H₆⁵⁺ as an even chain of six: a lower bound from the local energy, built term by term

An electron moves around these fixed nuclei, with positions (x, y, z) in bohr:
  1: charge 1 at (0, 0, −4)
  2: charge 1 at (0, 0, −2.4)
  3: charge 1 at (0, 0, −0.8)
  4: charge 1 at (0, 0, 0.8)
  5: charge 1 at (0, 0, 2.4)
  6: charge 1 at (0, 0, 4)
E is the ground-state energy. In atomic units, without the constant repulsion between the nuclei, H = −∇²/2 + V, where V is the sum over the nuclei of −(charge)/(distance from the nucleus). Write Δ for ∇².
A variational calculation with many Gaussians gives E ≈ −2.6642 (computed). The task is to prove a lower bound without a basis set.

Terms that are alike share a coefficient, and are written as sums:
  Σ is over all the nuclei
  Σ_A is over nuclei 1 and 6
  Σ_B is over nuclei 2 and 5
  Σ_C is over nuclei 3 and 4
  Σ_K is over the pairs (1, 2) and (6, 5), 1.6 apart
  Σ_L is over the pairs (2, 3) and (5, 4), 1.6 apart
  Σ_M is over the pair (3, 4), 1.6 apart
Inside a sum, a is the electron's distance from the first nucleus and b from the second. So |∇a| = 1 and Δa = 2/a, and c = ∇a·∇b is the cosine of the angle between the directions to the two nuclei. Also r² = x² + y² + z².

The local energy of φ = exp(−S) is
  W = Hφ/φ = V + ΔS/2 − |∇S|²/2.
For any state ψ, integration by parts gives ⟨ψ|H − W|ψ⟩ = ∫|∇ψ − ψ∇φ/φ|²/2 ≥ 0, so E ≥ inf W (Barta's inequality). Here S must be finite inside the region. It may have cusps, but no kink across a surface, which would add a delta function to W. W is concave in the coefficients of S, so optimizing them is a convex problem with one constraint for each configuration, and only a few constraints are active. Adding a multiple of f to S changes W at the rate Δf/2 − ∇S·∇f. It can raise the best bound by at most its coefficient times the sum of these rates, weighted by the active constraints' Lagrange multipliers. Limits are for ε → 0⁺. Where W diverges, the constraint is that its leading coefficient is not negative, and the rates are those of that coefficient. The rates use the printed coefficients. Multipliers and optimized values are only computed. The multipliers add up to 1, apart from those where W diverges, and negligible ones are left out. “Proved” means that W ≥ the bound was verified for all configurations by interval arithmetic on boxes, with 1/r as a coordinate far away, and with each pole bounded through its coefficient. Proved bounds are rounded down, and the gaps and their percentages come from the bounds and E as printed.

Start with S = α Σ_A(a) + β Σ_B(a) + γ Σ_C(a), a product of orbitals on all the nuclei. W's poles at the nuclei must not be negative, so α ≥ 1, β ≥ 1 and γ ≥ 1. But far away all the ∇a are parallel, so |∇S|² tends to at least 36, and the best bound is only −18. S needs each cusp only near its own nucleus.

Each new term comes from a scan of simple ones, with additive constants sized from the variational calculation. Every candidate in turn is added, with all the coefficients roughly optimized, and one is picked by how close its bound comes to the computed E, with a penalty for a long formula. The other candidates shown are sampled afterwards, favouring those that gain, but leaving out any that beat it or nearly tie. Pairs of the candidates shown are tried too, though some may be skipped. A pair is kept only if it looks clearly better than those tried that include the term picked and have no tiny coefficient. The search also tries dropping a term that it added earlier, or changing any additive constant in it. These tries are reported only when they are adopted.

Round 1. About 190 candidates are tried for a term δf, including these:
  f = ln(Σ(exp(−2a))), for which, with m for the sum, ∇m = Σ((−2 exp(−2a))∇a), Δm = Σ((4 − 4/a) exp(−2a)) and Δf = Δm/m − |∇m|²/m².
  f = ln(Σ_A(exp(−a)) + 0.7 Σ_B(exp(−a)) + Σ_C(exp(−a))).
  f = Σ_M(1/(a + b)), Δf = Σ_M(−2/(a(a + b)²) − 2/(b(a + b)²) + 4(1 + c)/(a + b)³).
  f = Σ_K(ln(3 + (a − b)²)), Δf = Σ_K(4(a − b)/(a(3 + (a − b)²)) − 4(a − b)/(b(3 + (a − b)²)) + 4(1 − c)/(3 + (a − b)²) + 8(a − b)²(c − 1)/(3 + (a − b)²)²).
  f = Σ_K(ab/(0.3 + a + b)), Δf = Σ_K(2a/(b(0.3 + a + b)) + 2b/(a(0.3 + a + b)) + 2c/(0.3 + a + b) − 2a(2 + c)/(0.3 + a + b)² − 2b(2 + c)/(0.3 + a + b)² + 4ab(1 + c)/(0.3 + a + b)³).
  f = Σ_K((a − b)³), Δf = Σ_K(−6a²/b + 30a + 6b²/a − 30b − 12ac + 12bc).
With all the coefficients optimized again:
  f | best δ | bound
  ln(Σ(exp(−2a))) | −0.49 | −2.96
  ln(Σ_A(exp(−a)) + 0.7 Σ_B(exp(−a)) + Σ_C(exp(−a))) | −1.4 | −2.72
  Σ_M(1/(a + b)) | −6.2 | −5.26
  Σ_K(ln(3 + (a − b)²)) | −0.90 | −8.97
  Σ_K(ab/(0.3 + a + b)) | 5.2 | −7.46
  Σ_K((a − b)³) | no gain (meaning under about 1% of what is left to gain)
Keep ln(Σ_A(exp(−a)) + 0.7 Σ_B(exp(−a)) + Σ_C(exp(−a))), so that S = α Σ_A(a) + β Σ_B(a) + γ Σ_C(a) + δ ln(Σ_A(exp(−a)) + 0.7 Σ_B(exp(−a)) + Σ_C(exp(−a))).
With δ = −1.364, γ = 0.041, β = 0.27 and α = 0.027, E ≥ −2.717 is proved, which leaves a gap of 0.053 to the computed E.
At the optimum, the active constraints are:
  (1) (0.7, 0, 0.8), 0.70 from nucleus 4: multiplier 0.89
  (2) (0.2, 0, 2.7), 0.36 from nucleus 5: multiplier 0.07
  (3) (0, 0, 4.9), 0.90 from nucleus 6: multiplier 0.04
  (4) (ε, 0, 0.8), on nucleus 4: εW → γ − 0.704δ − 1 (to three digits), multiplier 0.12

Round 2. About 160 candidates are tried for a term ηf, including these:
  f = Σ_M(ln(1 + (a − b)²)), Δf = Σ_M(4(a − b)/(a(1 + (a − b)²)) − 4(a − b)/(b(1 + (a − b)²)) + 4(1 − c)/(1 + (a − b)²) + 8(a − b)²(c − 1)/(1 + (a − b)²)²).
  f = Σ_K(1/(a + b)), Δf = Σ_K(−2/(a(a + b)²) − 2/(b(a + b)²) + 4(1 + c)/(a + b)³).
  f = Σ_K(1/(3 + ab)), Δf = Σ_K(−2a/(b(3 + ab)²) − 2b/(a(3 + ab)²) − 2c/(3 + ab)² + 2a²/(3 + ab)³ + 2b²/(3 + ab)³ + 4abc/(3 + ab)³).
  f = ln(Σ_A(exp(−2a)) + Σ_B(exp(−2a)) + 2 Σ_C(exp(−2a))).
With all the coefficients optimized again:
  f | rates at (1), (2), (3), (4) | weighted sum | best η | bound
  Σ_M(ln(1 + (a − b)²)) | −0.26, −0.19, −0.062, −0.90 | −0.36 | −0.012 | −2.713
  Σ_K(1/(a + b)) | 0.027, −1.0, 0.34, 0 | −0.032 | no gain
  Σ_K(1/(3 + ab)) | 0.022, −0.12, 0.19, 0 | 0.019 | 1.3 | −2.700
  ln(Σ_A(exp(−2a)) + Σ_B(exp(−2a)) + 2 Σ_C(exp(−2a))) | 0.012, −2.0, 1.9, −1.9 | −0.28 | −0.045 | −2.706
Keep Σ_K(1/(3 + ab)), so that S = α Σ_A(a) + β Σ_B(a) + γ Σ_C(a) + δ ln(Σ_A(exp(−a)) + 0.7 Σ_B(exp(−a)) + Σ_C(exp(−a))) + η Σ_K(1/(3 + ab)).
With η = 1.3, δ = −1.46, γ = −0.02, β = 0.35 and α = 0.009, E ≥ −2.701 is proved, which leaves a gap of 0.037.

Round 3. About 160 candidates are tried for a term ζf, including these:
  f = Σ_K(ab/(a + b)), Δf = Σ_K(2a/(b(a + b)) + 2b/(a(a + b)) + 2c/(a + b) − 2a(2 + c)/(a + b)² − 2b(2 + c)/(a + b)² + 4ab(1 + c)/(a + b)³).
  f = Σ_M(ln(1 + (a − b)²)).
  f = Σ_L(ln(0.3 + (a − b)²)), Δf = Σ_L(4(a − b)/(a(0.3 + (a − b)²)) − 4(a − b)/(b(0.3 + (a − b)²)) + 4(1 − c)/(0.3 + (a − b)²) + 8(a − b)²(c − 1)/(0.3 + (a − b)²)²).
  f = Σ_A(a²/(3 + a)), Δf = Σ_A(6/(3 + a) − 6a/(3 + a)² + 2a²/(3 + a)³).
With all the coefficients optimized again:
  f | best ζ | bound
  Σ_K(ab/(a + b)) | no gain
  Σ_M(ln(1 + (a − b)²)) | −0.0024 | −2.700
  Σ_L(ln(0.3 + (a − b)²)) | −0.0057 | −2.696
  Σ_A(a²/(3 + a)) | −0.17 | −2.699
Keep Σ_L(ln(0.3 + (a − b)²)), so that S = α Σ_A(a) + β Σ_B(a) + γ Σ_C(a) + δ ln(Σ_A(exp(−a)) + 0.7 Σ_B(exp(−a)) + Σ_C(exp(−a))) + η Σ_K(1/(3 + ab)) + ζ Σ_L(ln(0.3 + (a − b)²)).
With ζ = −0.0057, η = 1.3, δ = −1.45, γ = −0.02, β = 0.347 and α = 0.016, E ≥ −2.697 is proved, which leaves a gap of 0.033.
At the optimum, the active constraints are:
  (1) (0.56, 0, 0.8), 0.56 from nucleus 4: multiplier 0.668
  (2) (1, 0, 1.5), 1.2 from nucleus 4: multiplier 0.16
  (3) (2.7, 0, 0), 2.8 from nuclei 3 and 4: multiplier 0.1
  (4) (0.4, 0, 2.6), 0.45 from nucleus 5: multiplier 0.07
  (5) (0, 0, 4.06), 0.060 from nucleus 6: multiplier 0.002
  (6) (ε, 0, 2.4), on nucleus 5: εW → β − 0.608δ − 0.178η − 1.12ζ − 1 (to three digits), multiplier 0.052

Round 4. About 150 candidates are tried for a term κf, including these:
  f = Σ_C(√(1 + a²)), Δf = Σ_C(3/√(1 + a²) − a²/((1 + a²)√(1 + a²))).
  f = Σ_K((a − b)³).
  f = ln(3 + r²), Δf = 6/(3 + r²) − 4r²/(3 + r²)².
One more from the sample is left out, because its weighted sum of rates is unreliable.
With all the coefficients optimized again:
  f | rates at (1), (2), (3), (4), (5), (6) | weighted sum | best κ | bound
  Σ_C(√(1 + a²)) | 0.77, −0.50, −2.4, −0.77, −3.2, 0 | 0.13 | 0.040 | −2.692
  Σ_K((a − b)³) | −0.80, 1.9, 2.7, 7.2, 120, −7.7 | 0.38 | 0.011 | −2.694
  ln(3 + r²) | 0.25, −0.24, −0.76, −0.29, −0.72, 0 | 0.031 | 0.046 | −2.695
Keep Σ_C(√(1 + a²)), so that S = α Σ_A(a) + β Σ_B(a) + γ Σ_C(a) + δ ln(Σ_A(exp(−a)) + 0.7 Σ_B(exp(−a)) + Σ_C(exp(−a))) + η Σ_K(1/(3 + ab)) + ζ Σ_L(ln(0.3 + (a − b)²)) + κ Σ_C(√(1 + a²)).
With κ = 0.04, ζ = −0.0046, η = 1.35, δ = −1.495, γ = −0.057, β = 0.33 and α = −0.002, E ≥ −2.693 is proved, which leaves a gap of 0.029.
At the optimum, the active constraints with the largest multipliers are:
  (1) (0.66, 0, 0.78), 0.66 from nucleus 4: multiplier 0.36
  (2) (0.46, 0, 2.58), 0.49 from nucleus 5: multiplier 0.19
  (3) (0.9, 0, 1.5), 1.1 from nucleus 4: multiplier 0.17
  (4) (0, 0, 0), 0.80 from nuclei 3 and 4: multiplier 0.14

Round 5. About 140 candidates are tried for a term νf, including these:
  f = z²/√(0.3 + r²), Δf = −7z²/((0.3 + r²)√(0.3 + r²)) + 3r²z²/((0.3 + r²)²√(0.3 + r²)) + 2/√(0.3 + r²).
  f = Σ_L(ln(3 + ab)), Δf = Σ_L(2a/(b(3 + ab)) + 2b/(a(3 + ab)) + 2c/(3 + ab) − a²/(3 + ab)² − b²/(3 + ab)² − 2abc/(3 + ab)²).
  f = Σ_L(b/(3 + a)), Δf = Σ_L(2/(b(3 + a)) − 2b/(a(3 + a)²) − 2c/(3 + a)² + 2b/(3 + a)³).
  f = Σ_K((a − b)³).
  f = Σ_M((a − b)²/(a + b)²), Δf = Σ_M(4(a − b)/(a(a + b)²) − 4(a − b)/(b(a + b)²) + 4(1 − c)/(a + b)² − 4(a − b)²/(a(a + b)³) − 4(a − b)²/(b(a + b)³) + 12(1 + c)(a − b)²/(a + b)⁴).
  f = Σ_C(1/(0.3 + a²)), Δf = Σ_C(8a²/(0.3 + a²)³ − 6/(0.3 + a²)²).
  f = ln(2 Σ_A(exp(−0.8a)) + Σ_B(exp(−0.8a)) + Σ_C(exp(−0.8a))).
With all the coefficients optimized again:
  f | best ν | bound
  z²/√(0.3 + r²) | 0.0067 | −2.6910
  Σ_L(ln(3 + ab)) | 0.016 | −2.6907
  Σ_L(b/(3 + a)) | −0.073 | −2.6908
  Σ_K((a − b)³) | 0.014 | −2.6869
  Σ_M((a − b)²/(a + b)²) | no gain
  Σ_C(1/(0.3 + a²)) | 0.00046 | −2.6915
  ln(2 Σ_A(exp(−0.8a)) + Σ_B(exp(−0.8a)) + Σ_C(exp(−0.8a))) | no gain
Keep Σ_K((a − b)³), so that S = α Σ_A(a) + β Σ_B(a) + γ Σ_C(a) + δ ln(Σ_A(exp(−a)) + 0.7 Σ_B(exp(−a)) + Σ_C(exp(−a))) + η Σ_K(1/(3 + ab)) + ζ Σ_L(ln(0.3 + (a − b)²)) + κ Σ_C(√(1 + a²)) + ν Σ_K((a − b)³).
With ν = 0.013, κ = 0.07, ζ = −0.0038, η = 1.3, δ = −1.513, γ = −0.0688, β = 0.408 and α = −0.135, E ≥ −2.688 is proved, which leaves a gap of 0.024.
At the optimum, the active constraints with the largest multipliers, apart from those where W diverges, are:
  (1) (0.86, 0, 0.85), 0.86 from nucleus 4: multiplier 0.66
  (2) (1.4, 0, 1.4), 1.5 from nucleus 4: multiplier 0.11
  (3) (0, 0, 0), 0.80 from nuclei 3 and 4: multiplier 0.09
  (4) (0.67, 0, 2.77), 0.77 from nucleus 5: multiplier 0.08

Round 6. About 130 candidates are tried for a term τf, including these:
  f = Σ_M(ln(0.3 + ab)), Δf = Σ_M(2a/(b(0.3 + ab)) + 2b/(a(0.3 + ab)) + 2c/(0.3 + ab) − a²/(0.3 + ab)² − b²/(0.3 + ab)² − 2abc/(0.3 + ab)²).
  f = Σ_K((a − b)⁴), Δf = Σ_K(8(a − b)³/a − 8(a − b)³/b + 24(1 − c)(a − b)²).
  f = ln(Σ_A(exp(−0.5a)) + Σ_B(exp(−0.5a)) + 0.5 Σ_C(exp(−0.5a))).
  f = ln(Σ(a)), for which, with m for the sum, ∇m = Σ((1)∇a), Δm = Σ(2/a) and Δf = Δm/m − |∇m|²/m².
  f = Σ_K(a/(0.3 + b)), Δf = Σ_K(2/(a(0.3 + b)) − 2a/(b(0.3 + b)²) − 2c/(0.3 + b)² + 2a/(0.3 + b)³).
  f = Σ_M(ab/(a + b)), Δf = Σ_M(2a/(b(a + b)) + 2b/(a(a + b)) + 2c/(a + b) − 2a(2 + c)/(a + b)² − 2b(2 + c)/(a + b)² + 4ab(1 + c)/(a + b)³).
  f = Σ_M(ln(a + b)), Δf = Σ_M(2/(a(a + b)) + 2/(b(a + b)) − 2(1 + c)/(a + b)²).
With all the coefficients optimized again:
  f | best τ | bound
  Σ_M(ln(0.3 + ab)) | 0.0026 | −2.6866
  Σ_K((a − b)⁴) | −0.013 | −2.6817
  ln(Σ_A(exp(−0.5a)) + Σ_B(exp(−0.5a)) + 0.5 Σ_C(exp(−0.5a))) | 0.16 | −2.6866
  ln(Σ(a)) | −0.26 | −2.6861
  Σ_K(a/(0.3 + b)) | −0.0014 | −2.6860
  Σ_M(ab/(a + b)) | no gain
  Σ_M(ln(a + b)) | no gain
Keep Σ_K((a − b)⁴), so that S = α Σ_A(a) + β Σ_B(a) + γ Σ_C(a) + δ ln(Σ_A(exp(−a)) + 0.7 Σ_B(exp(−a)) + Σ_C(exp(−a))) + η Σ_K(1/(3 + ab)) + ζ Σ_L(ln(0.3 + (a − b)²)) + κ Σ_C(√(1 + a²)) + ν Σ_K((a − b)³) + τ Σ_K((a − b)⁴).
With τ = −0.013, ν = 0.038, κ = 0.04, ζ = −0.0034, η = 1.93, δ = −1.511, γ = −0.0645, β = 0.501 and α = −0.1924, E ≥ −2.6824 is proved, which leaves a gap of 0.018.

In all, S = −0.1924 Σ_A(a) + 0.501 Σ_B(a) − 0.0645 Σ_C(a) − 1.511 ln(Σ_A(exp(−a)) + 0.7 Σ_B(exp(−a)) + Σ_C(exp(−a))) + 1.93 Σ_K(1/(3 + ab)) − 0.0034 Σ_L(ln(0.3 + (a − b)²)) + 0.04 Σ_C(√(1 + a²)) + 0.038 Σ_K((a − b)³) − 0.013 Σ_K((a − b)⁴)
gives E ≥ −2.6824. The gap is 0.68% of the binding energy, −E.